Raising a 2-RDM bound without knowing the answer: 8 electrons in 8 orbitals of 2-azabutadiene with its C1–C2 bond stretched to 1.50 Å

2-azabutadiene (C₃H₅N, SMILES C=CN=C, with its heavy atoms numbered from the left), with its C1–C2 bond stretched from 1.33 to 1.50 Å. Bond lengths in Å: N–C4 1.25; C4–H8 1.08. We keep 8 electrons in 8 atom-centred combinations of RHF/6-31G orbitals, and freeze the other 22. They are 1 = sp(C4→H8), 2 = s(H8), 3 = sp(C1→C2), 4 = sp(C2→C1), 5 = p(N), 6 = p(C4), 7 = p(C1), 8 = p(C2).

H = Σ h_pq E_pq + ½ Σ (pq|rs)(E_pq E_rs − δ_qr E_ps), where E_pq = a_p†a_q + b_p†b_q, and a and b annihilate up and down electrons. Our bounds are for this finite model, defined by these rounded integrals, with h_pq = h_qp, (pq|rs) = (qp|rs) = (rs|pq) and all others zero. Repulsion integrals under 3 were replaced by their mean field. All energies are in millihartree.
h11 = −2613, h22 = −2040, h33 = −2577, h44 = −2788, h55 = −2486, h66 = −2454, h77 = −2244, h88 = −2501, h12 = −414, h13 = 5, h14 = −7, h15 = 6, h16 = 1, h17 = 7, h18 = −1, h23 = 1, h24 = −2, h25 = −1, h26 = 3, h28 = −4, h34 = −486, h35 = −12, h36 = 3, h37 = −8, h38 = 4, h45 = 66, h46 = −10, h48 = −5, h56 = −136, h57 = 6, h58 = −77, h67 = −6, h68 = 2, h78 = −77
(11|11) = 817, (11|22) = 500, (11|33) = 168, (11|44) = 199, (11|55) = 339, (11|66) = 613, (11|77) = 158, (11|88) = 204, (22|22) = 815, (22|33) = 132, (22|44) = 152, (22|55) = 245, (22|66) = 375, (22|77) = 126, (22|88) = 156, (33|33) = 795, (33|44) = 502, (33|55) = 228, (33|66) = 179, (33|77) = 585, (33|88) = 374, (44|44) = 818, (44|55) = 319, (44|66) = 211, (44|77) = 371, (44|88) = 609, (55|55) = 747, (55|66) = 353, (55|77) = 206, (55|88) = 334, (66|66) = 608, (66|77) = 168, (66|88) = 215, (77|77) = 575, (77|88) = 306, (88|88) = 604
(12|12) = 14, (16|16) = 69, (26|26) = 4, (34|34) = 13, (37|37) = 65, (38|38) = 3, (47|47) = 3, (48|48) = 72, (56|56) = 6, (58|58) = 3, (78|78) = 5
(11|12) = 3, (11|13) = 3, (11|14) = 4, (11|17) = 4, (11|18) = 6, (11|37) = 4, (11|48) = 6, (11|56) = −16, (11|67) = 3, (11|78) = −3, (22|12) = 25, (22|18) = 3, (22|28) = −3, (22|56) = −6, (33|12) = −4, (33|34) = 14, (33|37) = −5, (33|45) = 6, (33|58) = −3, (33|67) = 3, (33|78) = −8, (44|12) = −6, (44|24) = −3, (44|28) = −3, (44|34) = 15, (44|45) = 11, (44|46) = 3, (44|48) = −3, (44|58) = −7, (44|78) = −9, (55|12) = −8, (55|17) = 3, (55|24) = 3, (55|27) = −5, (55|28) = 5, (55|34) = −4, (55|35) = −6, (55|38) = −3, (55|45) = 4, (55|46) = −3, (55|47) = −4, (55|56) = −18, (55|58) = −7, (55|78) = −13, (66|12) = −10, (66|14) = 3, (66|18) = 4, (66|37) = 4, (66|48) = 6, (66|56) = −10, (66|67) = 3, (66|78) = −3, (77|12) = −3, (77|37) = −3, (77|45) = 3, (77|67) = 3, (77|78) = −10, (88|12) = −6, (88|28) = −3, (88|45) = 4, (88|56) = −3, (88|58) = −4, (88|78) = −13
(15|16) = −5, (16|26) = 3, (34|78) = 5, (37|38) = 5, (37|47) = 4, (37|48) = 20, (38|48) = 5, (45|48) = −3, (47|48) = 5, (48|68) = 3

We want a good lower bound on the energy E of the lowest singlet, and will compare with a trial state only at the end. The variational 2-RDM (two-electron reduced density matrix) lower bound, or bootstrap, is a semidefinite program. Its unknowns are the one- and two-body moments (expectation values), and it minimizes ⟨H⟩ under conditions that the true state meets. The moments that it finds, the minimizer, need not be those of any state. They can be taken real, and averaged over spin rotations. We start with the sum rules ⟨N⟩ = 8, ⟨E_pq N⟩ = 8⟨E_pq⟩ and ⟨S²⟩ = 0, and with ⟨O†O⟩ ≥ 0 for every O that removes two electrons (the P condition), adds two (Q) or moves one (G). At each step we try further conditions, going on to larger ones, up to a limit, if none gains much. We shortlist them by their results, and from that list keep the cheapest that gains at least three quarters as much as the best.

For orbital 1, say, α1 = a1†a1, β1 = b1†b1, α1′ = 1 − α1, n1 = E11, q1 = n1 − 1, S1 is its spin, and s1 projects on single occupation. Numbers are computed in floating point unless they are called proved. Proved bounds are rounded outwards. Unproved energies and gains can be off by 1 in their last digit, as we round them so that they add up. Working uses the printed numbers, an expectation value given without working uses the unrounded moments, and a 0 may be a small number rounded.

Step 1. P, Q and G give −13441.715. We show a few of the moments, rounded, in units of 10⁻⁴.
moment | meaning | minimizer
q1 | excess electrons in sp(C4→H8) | 1313
q2 | excess electrons in s(H8) | −1307
q5 | excess electrons in p(N) | 806
q3q4 | excess electrons in sp(C1→C2) times excess electrons in sp(C2→C1) | −4205
q1q2 | excess electrons in sp(C4→H8) times excess electrons in s(H8) | −4173
q5q6 | excess electrons in p(N) times excess electrons in p(C4) | −2786
S7·S8 | spin correlation of p(C1) and p(C2) | −4957
S5·S6 | spin correlation of p(N) and p(C4) | −4892
S1·S2 | spin correlation of sp(C4→H8) and s(H8) | −4359
E34E87 | electrons from sp(C2→C1) to sp(C1→C2) and from p(C1) to p(C2) | 9729
E21 | an electron from sp(C4→H8) to s(H8) | 9707
E43 | an electron from sp(C1→C2) to sp(C2→C1) | 9689

Erdahl's T1 condition is ⟨O†O + OO†⟩ ≥ 0 for any sum O of products of three annihilators. The three-body terms cancel. T2 is like T1, but for products of a creator followed by two annihilators. The negative eigenvalues of the whole T1 matrix, over spin orbitals, add up to −2571 in those units, with most weight on products of the orbitals 568 (4%), 567 (4%), 578 (4%) and 126 (4%). Those of T2 add up to −12793, led by 6†56 (2%), 5†56 (2%), 7†56 (2%) and 8†56 (2%).

To find the numbered tests, we scan thousands of simple inequalities at the minimizer, and pick a few that it breaks, favouring short ones with a large estimated gain.

(1) This tests the spins and occupations of sp(C4→H8), s(H8) and p(N) with the T2 operators u = E52a1, v = E51a2 and w = E82a2, writing (u,v) for ⟨u†v + vu†⟩.
(u,u) = ⟨½ + ½ q1q2 − ½ q1q5 − ½ q2q5 − 2 S2·S5⟩ = 5000 + ½(−4173) − ½(280) − ½(−273) − 2(238) = 2434
(v,v) = ⟨½ + ½ q1q2 − ½ q1q5 − ½ q2q5 − 2 S1·S5⟩ = 5000 + ½(−4173) − ½(280) − ½(−273) − 2(−239) = 3388
(w,w) = ⟨½ − ½ s2 − ½ q2q8⟩ = 5000 − ½(5825) − ½(77) = 2049
(u,v) = ⟨−¼ − ¼ q1q2 + ¼ q1q5 + ¼ q2q5 − S1·S2 + S1·S5 + S2·S5⟩ = −2500 − ¼(−4173) + ¼(280) + ¼(−273) − (−4359) + (−239) + 238 = 2903
(u,w) = ⟨−½ E12E85 − ½ E82E15⟩ = −½(2438) − ½(−1167) = −635.5
(v,w) = ⟨½ E82E15⟩ = ½(−1167) = −583.5
For O = 13u − 11v + w, (O,O) = 169(2434) + 121(3388) + 2049 − 286(2903) + 26(−635.5) − 22(−583.5) = −10601, which is impossible.

(2) This tests the spins and occupations of sp(C4→H8), s(H8) and p(C4) with the T2 operators u = b1†a1a2 and v = b6†a2a6.
(u,u) = ⟨α1β1′α2 + α1′β1α2′⟩ = ⟨½ s1 + ⅔ S1·S2⟩ = ½(5815) + ⅔(−4359) = 1.5
(v,v) = ⟨α2α6β6′ + α2′α6′β6⟩ = ⟨½ s6 + ⅔ S2·S6⟩ = ½(6997) + ⅔(−288) = 3306.5
(u,v) = ⟨a1†b6†b1a6⟩ = ⟨−⅔ S1·S6⟩ = −⅔(281) ≈ −187
For O = 20u + v, (O,O) = 400(1.5) + 3306.5 + 40(−187) = −3573.5, which is impossible.

T2′ extends T2 by letting each of its two squares add its own single annihilators, on any of the same orbitals, to O. Braces limit O to some orbitals. Three sets in braces give the orbitals for each of O's three factors. Doublet or quartet limits O to that spin. We can ask that a few orbitals have a positive reduced density matrix, with only the electron numbers and spins that the other orbitals can complete. Its higher moments are new unknowns, shared with any other condition on those orbitals.
A condition's cost is its number of Lagrange multipliers: one for an equation or inequality, and r(r + 1)/2 for each spin block with r rows, which makes 6304 for P, Q and G. Its least eigenvalue is that of its matrix at the current minimizer, in the moments' units, with a row for each distinct product of operators. Its gain is the rise in the bound when we add it and solve again. A density matrix has a row for each allowed state. Higher moments are chosen to make the least eigenvalue as large as possible, even where kept conditions share them.
To search for good orbitals for a type of condition, we estimate the gains of many choices, solve with up to three of the most promising, and list the best. Other candidates may just take the orbitals of a numbered test. In all we solve with 14 conditions, and list 9.
condition | cost | least eigenvalue | gain
(2) alone | 1 | – | 0.276
(1) with any coefficients | 6 | −37 | 0.099
T2 on {5,8}†{2}{1,2} | 24 | −12 | 0.114
density matrix of {1,2,6} | 105 | −2.2 | 0.938
T2 on {5,6,7}†{5,7}{5,8} | 276 | −18 | 0.026
quartet T2 on {1,2,5,6} | 300 | −21 | 0.720
T2′ on {3,4,5,7}†{4}{3,5} | 336 | −8.8 | 0.087
T1 on {3,5,7}{5,7,8}{3,4,5,6} | 1126 | −40 | 1.443
doublet T1 on {3,5,6}{4,5,8}{5,6,7,8} | 1128 | −57 | 1.287
We keep T1 on {3,5,7}{5,7,8}{3,4,5,6}, and the bound rises to −13440.272.

Step 2. From here on we mostly pick moments that have changed a lot, or that a test below depends on.
moment | meaning | last minimizer | minimizer
q1q6 | excess electrons in sp(C4→H8) times excess electrons in p(C4) | −339 | −333
S1·S6 | spin correlation of sp(C4→H8) and p(C4) | 281 | 289
S5·S8 | spin correlation of p(N) and p(C2) | −670 | −484
S6·S7 | spin correlation of p(C4) and p(C1) | −755 | −575
E87 | an electron from p(C1) to p(C2) | 8584 | 8653

The negative eigenvalues of T1 add up to −2922, led by 126 (4%), 125 (4%), 256 (3%) and 156 (3%). Those of T2 add up to −14314, led by 6†56 (1%), 8†78 (1%), 5†12 (1%) and 5†56 (1%).

(3) This tests the amplitude for moving an electron from s(H8) to p(C1) with the T2 operators u = E61a2, v = E62a1 and w = E61a7.
(u,u) = ⟨½ + ½ q1q2 − ½ q1q6 − ½ q2q6 − 2 S1·S6⟩ = 2343
(v,v) = ⟨½ + ½ q1q2 − ½ q1q6 − ½ q2q6 − 2 S2·S6⟩ = 3505
(w,w) = ⟨½ − ½ q1q6 + ½ q1q7 − ½ q6q7 − 2 S1·S6⟩ = 4816
(u,v) = ⟨−¼ − ¼ q1q2 + ¼ q1q6 + ¼ q2q6 − S1·S2 + S1·S6 + S2·S6⟩ = 2896
(u,w) = ⟨½ E72q1 − ½ E72q6⟩ = 153
(v,w) = ⟨½ E12E71 − ½ E62E76⟩ = −166
For O = 16u − 13v − w, (O,O) = 256(2343) + 169(3505) + 4816 − 416(2896) − 32(153) + 26(−166) = −16979, which is impossible.

(4) This tests the amplitude for moving two electrons from s(H8) to sp(C4→H8) and p(C2) with the T2 operators u = b1†a1a2, v = b2†a1a8 and w = b6†a2a6.
(u,u) = ⟨α1β1′α2 + α1′β1α2′⟩ = ⟨½ s1 + ⅔ S1·S2⟩ = ½(5817) + ⅔(−4359) = 2.5
(v,v) = ⟨α1β2′α8 + α1′β2α8′⟩ = ⟨¼ − ¼ q1q2 + ¼ q1q8 − ¼ q2q8 + ⅓ S1·S2 + ⅓ S1·S8 + ⅓ S2·S8⟩ = 2500 − ¼(−4169) + ¼(−86) − ¼(85) + ⅓(−4359) + ⅓(1) + ⅓(−10) = 2043.5
(w,w) = ⟨α2α6β6′ + α2′α6′β6⟩ = ⟨½ s6 + ⅔ S2·S6⟩ = ½(6975) + ⅔(−292) ≈ 3293
(u,v) = ⟨−a8†b1†b2a2⟩ = ⟨−½ E12E82⟩ = −½(103) = −51.5
(u,w) = ⟨a1†b6†b1a6⟩ = ⟨−⅔ S1·S6⟩ = −⅔(289) ≈ −193
(v,w) = 0
For O = 20u + v + w, (O,O) = 400(2.5) + 2043.5 + 3293 + 40(−51.5) + 40(−193) + 2(0) = −3443.5, which is impossible.

We solve with 14 conditions, and list 10.
condition | cost | least eigenvalue | gain
(3) alone | 1 | – | 0.154
T2 on {6}†{1}{2,7} | 13 | −14 | 0.167
T2 on {1,2,6}†{1,6}{2,8} | 378 | −16 | 0.462
density matrix of {1,2,6,8} | 945 | −0.76 | 1.746
doublet T1 on {3,5,6}{4,5,8}{5,6,7,8} | 1128 | −45 | 0.453
T2 on {1,2,5,7}†{1,2}{2,5,6} | 1200 | −38 | 1.236
quartet T2 on {1,2,5,6,8} | 1275 | −27 | 1.196
T2′ on {1,2,4,5,6}†{1,5}{2,6} | 1485 | −34 | 1.163
doublet T1 on {1,2,6}{1,5,6,8}{1,4,5,6,8} | 1485 | −35 | 1.517
T1 on {1,4,6}{2,5,8}{1,2,5,6,8} | 1497 | −35 | 1.867
We keep the density matrix of {1,2,6,8}, and the bound rises to −13438.526.

Step 3.
moment | meaning | last minimizer | minimizer
q1q2 | excess electrons in sp(C4→H8) times excess electrons in s(H8) | −4169 | −4209
S1·S5 | spin correlation of sp(C4→H8) and p(N) | −252 | −193
S1·S6 | spin correlation of sp(C4→H8) and p(C4) | 289 | 206
S2·S6 | spin correlation of s(H8) and p(C4) | −292 | −221
E21 | an electron from sp(C4→H8) to s(H8) | 9704 | 9720

The negative eigenvalues of T1 add up to −2585, led by 126 (4%), 125 (4%), 578 (3%) and 567 (3%). Those of T2 add up to −12003, led by 6†56 (2%), 5†56 (1%), 6†78 (1%) and 7†78 (1%).

(5) This tests the amplitude for moving an electron from p(N) to p(C4) with the T2 operators u = a5†a1a2, v = a6†a1a2, w = b5†a1b2 and x = b6†a1b2.
(u,u) = ⟨α1α2α5′ + α1′α2′α5⟩ = ⟨¼ + ¼ q1q2 − ¼ q1q5 − ¼ q2q5 + ⅓ S1·S2 − ⅓ S1·S5 − ⅓ S2·S5⟩ = 10
(v,v) = ⟨α1α2α6′ + α1′α2′α6⟩ = ⟨¼ + ¼ q1q2 − ¼ q1q6 − ¼ q2q6 + ⅓ S1·S2 − ⅓ S1·S6 − ⅓ S2·S6⟩ = 18
(w,w) = ⟨α1β2β5′ + α1′β2′β5⟩ = ⟨¼ + ¼ q1q2 − ¼ q1q5 − ¼ q2q5 − ⅓ S1·S2 + ⅓ S1·S5 − ⅓ S2·S5⟩ = 2758
(x,x) = ⟨α1β2β6′ + α1′β2′β6⟩ = ⟨¼ + ¼ q1q2 − ¼ q1q6 − ¼ q2q6 − ⅓ S1·S2 + ⅓ S1·S6 − ⅓ S2·S6⟩ = 3031
(u,v) = ⟨a6†a5 − a6†a5α1 − a6†a5α2⟩ = ⟨⅙ E65 − ⅙ E65q1 − ⅙ E65q2 + ⅙ E15E61 + ⅙ E25E62⟩ = −17
(u,w) = ⟨a2†b5†b2a5⟩ = ⟨−⅔ S2·S5⟩ = −126
(u,x) = ⟨a2†b6†b2a5⟩ = ⟨⅙ E65 + ⅙ E65q2 + ⅓ E25E62⟩ = 8
(v,w) = ⟨a6†b2†b5a2⟩ = ⟨⅙ E65 + ⅙ E65q2 + ⅓ E25E62⟩ = 8
(v,x) = ⟨a2†b6†b2a6⟩ = ⟨−⅔ S2·S6⟩ = 147
(w,x) = ⟨b6†b5 − b6†b5α1 − b6†b5β2⟩ = ⟨−⅓ E65q1 − ⅙ E65q2 − ⅙ E15E61 + ⅙ E25E62⟩ = −9
For O = 20u + 17v + w − x, (O,O) = 400(10) + 289(18) + 2758 + 3031 + 680(−17) + 40(−126) − 40(8) + 34(8) − 34(147) − 2(−9) = −6637, which is impossible.

We solve with 17 conditions, and list 10.
condition | cost | least eigenvalue | gain
(5) alone | 1 | – | 0.030
(5) with any coefficients | 10 | −10 | 0.031
quartet T2 on {3,4,5,8} | 300 | −11 | 0.242
doublet T1 on {5,6,7}{5,6,8}{4,6,7,8} | 595 | −42 | 0.359
T1 on {1,4,6}{2,5,8}{1,2,5,6,8} | 1497 | −22 | 0.369
T2′ on {3,5,7}†{4,5,6,8}{4,5,6,8} | 2001 | −32 | 0.209
T1 on {3,4,5,6,7,8} | 2695 | −53 | 1.343
quartet T2 on {3,4,5,6,7,8} | 4095 | −54 | 1.411
T1 on {4,5,7}{1,3,4,6,7,8}{1,3,5,6,7,8} | 4774 | −47 | 1.625
T2′ on {5,6,7,8}†{5,6,7}{4,5,6,7,8} | 5131 | −82 | 0.373
We keep T1 on {3,4,5,6,7,8}, and the bound rises to −13437.183.

Step 4.
moment | meaning | last minimizer | minimizer
S4·S5 | spin correlation of sp(C2→C1) and p(N) | −110 | −77
S4·S6 | spin correlation of sp(C2→C1) and p(C4) | 78 | 47
S5·S8 | spin correlation of p(N) and p(C2) | −474 | −413
E43 | an electron from sp(C1→C2) to sp(C2→C1) | 9689 | 9700
E65 | an electron from p(N) to p(C4) | 8756 | 8793

The negative eigenvalues of T1 add up to −1880, led by 125 (5%), 126 (5%), 156 (4%) and 256 (4%). Those of T2 add up to −8557, led by 5†12 (1%), 6†12 (1%), 6†56 (1%) and 5†78 (1%).

We solve with 11 conditions, and list 8.
condition | cost | least eigenvalue | gain
doublet T1 on {1,2,3,5}{1,2,6,8}{1,5,6,8} | 1891 | −19 | 0.230
T1 on {4,5,7}{1,3,4,6,7,8}{1,3,5,6,7,8} | 4774 | −16 | 0.363
T1 on {2,5,6,8}{1,4,5,7,8}{1,2,4,6,7,8} | 5848 | −38 | 0.556
T2 on {1,2,5,6}†{1,2,5,6,7}{1,2,5,6,7} | 5870 | −17 | 0.178
T2′ on {3,4,5,7,8} | 10455 | −19 | 0.696
doublet T1 | 14196 | −50 | 0.861
T2 on {1,2,3,4,5,6,7,8}†{1,2,6}{1,2,5,7} | 15508 | −30 | 0.440
all of T1 | 15792 | −50 | 0.911
We keep T2′ on {3,4,5,7,8}, and the bound rises to −13436.487.

Step 5.
moment | meaning | last minimizer | minimizer
q3q5 | excess electrons in sp(C1→C2) times excess electrons in p(N) | 1 | 24
q5q7 | excess electrons in p(N) times excess electrons in p(C1) | 168 | 130
q6q8 | excess electrons in p(C4) times excess electrons in p(C2) | 142 | 103
E43 | an electron from sp(C1→C2) to sp(C2→C1) | 9700 | 9706
E87 | an electron from p(C1) to p(C2) | 8697 | 8715

The negative eigenvalues of T1 add up to −2351, led by 125 (4%), 126 (4%), 156 (3%) and 256 (3%). Those of T2 add up to −10770, led by 6†12 (1%), 5†12 (1%), 1†56 (1%) and 8†78 (1%).

We solve with 4 conditions, and list 3.
condition | cost | least eigenvalue | gain
doublet T1 on {1,2,3,5,6,7,8} | 6328 | −46 | 0.630
quartet T2 on {1,2,4,5,6,7,8} | 10878 | −40 | 0.679
T2′ on {1,2,4,5,6,8}†{1,2,5}{1,2,5,6,7} | 11355 | −41 | 0.558
We keep doublet T1 on {1,2,3,5,6,7,8}, and the bound rises to −13435.857.

Step 6.
moment | meaning | last minimizer | minimizer
S1·S8 | spin correlation of sp(C4→H8) and p(C2) | 13 | 4
S2·S8 | spin correlation of s(H8) and p(C2) | −16 | −7
S5·S8 | spin correlation of p(N) and p(C2) | −407 | −390
E21 | an electron from sp(C4→H8) to s(H8) | 9719 | 9724
E87 | an electron from p(C1) to p(C2) | 8715 | 8731

The negative eigenvalues of T1 add up to −663, led by 234 (5%), 126 (5%), 124 (4%) and 134 (4%). Those of T2 add up to −3623, led by 2†12 (2%), 4†34 (2%), 7†78 (2%) and 1†12 (2%).

We solve with 5 conditions, and list 4.
condition | cost | least eigenvalue | gain
doublet T1 on {2,3,6}{1,4,5,6,8}{1,2,3,4,5,7,8} | 7140 | −16 | 0.051
quartet T2 on {1,2,4,5,6,7,8} | 10878 | −8.4 | 0.150
all of T1 | 15792 | −24 | 0.285
quartet T2 | 25200 | −20 | 0.281
We keep all of T1, and the bound rises to −13435.572.

We stop here, as the conditions' gains have become small next to their total so far.

How much is still missing? The bound has risen by 6.143, while the sum of T2's negative eigenvalues, in units of 10⁻⁴, has gone from −12793 to −837. But that sum can't see what T2 itself misses, so a small one doesn't mean a small gap. To know, we need an upper bound.
A configuration lists the number of electrons in each orbital. The upper bound comes from a trial state, here the lowest singlet eigenvector, at −13434.731. Its main configurations, with their weights rounded down, are 11111111 15.6%, 20111111 7.3%, 11021111 5.8%, 11201111 5.5%, 02111111 4.0%, 11112011 4.0%. So the gap was 6.984 and is now 0.841, with 88% of it closed.

These six additions cost 37341. Leaving out each addition in turn would lose 0.000, 0.018, 0.000, 0.700, 0.000 and 0.285. So doublet T1 on {1,2,3,5,6,7,8}, for one, could now be dropped. For comparison, P, Q and G would leave 1.568 with all of T1 at a cost of 15792, or 0.173 with all of T2′ at a cost of 164856.

For the conditions that we kept, the Lagrange multipliers write H as a constant plus terms with nonnegative expectation values (a sum-of-squares certificate, too long to print). Rounding them and the trial state, checking in exact arithmetic and rounding the result outwards proves −13435.573 ≤ E ≤ −13434.730.
Evaluating the certificate in the trial state shows where the remaining gap is, rounded so as to add up: 0.020 in P, 0.012 in Q, 0.359 in G, 0.014 in the density matrix of {1,2,6,8}, 0.163 in T2′ on {3,4,5,7,8} and 0.273 in all of T1. The other conditions have under 0.001 each.